A moment hierarchy for spins 3/2 on a 9-site fragment of the triangular lattice

All 9 sites have spin s = 3/2. H = Σ J Sᵢ·Sⱼ over 10 bonds:
J = 1 on 1–2, 1–3, 2–3, 2–4, 4–5, 5–6, 6–7, 7–8, 7–9, 8–9
It has 262,144 states and 8 site symmetries. Enclose its ground-state energy E₀.

Bounds are rounded outwards (lower ones down, upper ones up). Gaps and percentages come from the printed bounds.

Luttinger–Tisza. As a matrix, J + diag(μ) ⪰ 0 for μ = 1 on {1,3,8,9} and 2 on {2,4,5,6,7}. Then H + ½Σ μSᵢ² is a sum of squares, and E₀ ≥ −½Σ μ s(s+1) = −½(4×1×3.75 + 5×2×3.75) ≥ −26.250. With s² instead, unentangled states have ⟨H⟩ ≥ −15.750.

Or split H into solvable pieces and their symmetry images, and add up the minima. S(A) sums the spins on the sites A:
  0.5 S(1,2,3)² ≥ 0.5×(1/2)×(3/2) = 0.375; likewise S(7,8,9)²
  S₄·S(2,5) ≥ −(3/2)×(3 + 1) = −6; likewise S₆·S(5,7)
Subtract the squares' s(s+1) terms, 3×3.75 = 11.25. So E₀ ≥ 2×0.375 − 2×6 − 11.25 = −22.5. Luttinger–Tisza's optimum would make S₄·S(2,5) ≈ −7.5, below its minimum.

From above, couple spins of sizes a and b to c (a ⊗ b → c), step by step. In a coupled state Sᵢ acts as gᵢS(A) (projection theorem), with g = 1 at first. Joining A to B adds the energy K times the product S(A)·S(B), where K = Σ J gᵢgⱼ over the bonds between them:
  S₈ with S₉, 3/2 ⊗ 3/2 → 1: product (2 − 3.75 − 3.75)/2 = −2.75, K = 1, energy −2.75; g scales by 1/2 and 1/2.
  S₁ with S₃, 3/2 ⊗ 3/2 → 1: product (2 − 3.75 − 3.75)/2 = −2.75, K = 1, energy −2.75; g scales by 1/2 and 1/2.
  S(1,3) with S₄, 1 ⊗ 3/2 → 5/2: product (8.75 − 2 − 3.75)/2 = 1.5, K = 0, energy 0; g scales by (2 + 1.5)/8.75 = 2/5 and 3/5.
  S₆ with S(8,9), 3/2 ⊗ 1 → 5/2: product (8.75 − 3.75 − 2)/2 = 1.5, K = 0, energy 0; g scales by (3.75 + 1.5)/8.75 = 3/5 and 2/5.
  S(1,3,4) with S₂, 5/2 ⊗ 3/2 → 1: product (2 − 8.75 − 3.75)/2 = −5.25, K = 2×1×(1/5) + 1×(3/5) = 1, energy −5.25; g scales by (8.75 − 5.25)/2 = 7/4 and −3/4.
  S(6,8,9) with S₇, 5/2 ⊗ 3/2 → 1: product (2 − 8.75 − 3.75)/2 = −5.25, K = 1×(3/5) + 2×1×(1/5) = 1, energy −5.25; g scales by (8.75 − 5.25)/2 = 7/4 and −3/4.
  S(1,2,3,4) with S(6,7,8,9), 1 ⊗ 1 → 2: product (6 − 2 − 2)/2 = 1, K = 0, energy 0; g scales by 1/2 and 1/2.
  S(1,2,3,4,6,7,8,9) with S₅, 2 ⊗ 3/2 → 1/2: product (0.75 − 6 − 3.75)/2 = −4.5, K = 2×1×(21/40) = 1.05, energy −4.725.
So E₀ ≤ −2×2.75 − 2×5.25 − 4.725 = −20.725, with S = 1/2.

Matrix-product states of spin 1/2 keeping 10 and 19 multiplets (0.4 s) certify E₀ ≤ −21.353 and −21.353. From below, minimize ⟨H⟩ over moments that obey ⟨O†O⟩ ≥ 0 for O in a growing span of operators, and two commutator conditions that any ground state meets. Quadratics are Sᵢ·Sⱼ, Sᵢ×Sⱼ and the symmetric traceless tensors SᵢᵃSⱼᵇ (also with i = j). Gaps are relative to the best trial energy, −21.353:
  the identity and the 9 spins, which is Luttinger–Tisza with the best μ (13 moments, <0.1 s): E₀ ≥ −26.250, gap 23%
  + quadratics on the 10 bonds (81 moments, <0.1 s): E₀ ≥ −21.689, gap 1.6%
  + quadratics on 17 pairs within distance 2 (130 moments, <0.1 s): E₀ ≥ −21.555, gap 0.95%
  + quadratics on all 36 pairs (181 moments, 0.1 s): E₀ ≥ −21.485, gap 0.62%
  + ⟨[H, Sᵢ·Sⱼ×Sₖ]⟩ = 0 (181 moments, <0.1 s): E₀ ≥ −21.462, gap 0.51%
  + ⟨[O†, [H, O]]⟩ ≥ 0 (181 moments, 0.3 s): E₀ ≥ −21.448, gap 0.44%
  + Sᵢ(Sⱼ·Sₖ) and Sᵢ·Sⱼ×Sₖ on connected sites (390 moments, 0.4 s): E₀ ≥ −21.374, gap 0.098%
So −2.3749 ≤ E₀/9 ≤ −2.3725. Entanglement gains at least −15.75 + 21.353 = 5.603, and the enclosure's width, 0.021, is 0.37% of that.

The quadratics gain 4.765 in reaching −21.485. That bound falls to −21.699 (4% of the gain lost) without Sᵢ·Sⱼ, falls to −24.292 (59% of the gain lost) without Sᵢ×Sⱼ and barely changes without the tensors.

Uncertified mean ⟨Sᵢ·Sⱼ⟩ in the last relaxation (trial state in brackets), for 29 of the 36 pairs:
  distance 1: −1.18 (−1.13) on 4 pairs like 1–2, −2.67 (−2.75) on 2 pairs like 1–3, −2.82 (−2.83) on 2 pairs like 2–4, −2.84 (−2.83) on 2 pairs like 4–5
  distance 2: 0.73 (0.70) on 4 pairs like 1–4, 1.85 (1.86) on 2 pairs like 2–5, 1.86 (1.86) on 4–6
  distance 3: −0.65 (−0.62) on 4 pairs like 1–5
  distance 4: 0.53 (0.50) on 4 pairs like 1–6
  distance 5: −0.46 (−0.44) on 4 pairs like 1–7
The pieces' gap of 5.4% arises as the trial state's unrounded correlations give 0.5 S(1,2,3)² ≈ 0.61 against 0.375 and S₄·S(2,5) ≈ −5.66 against −6.

With ⟨H⟩ at most the trial energy, quadratics and commutators certify that in any ground state ⟨Sᵢ·Sⱼ⟩, averaged over the 4 pairs like 1–2, is in [−1.47, −0.94], out of [−3.75, 2.25]. Likewise S(S+1) ≤ 2.9, so the total spin is 1/2.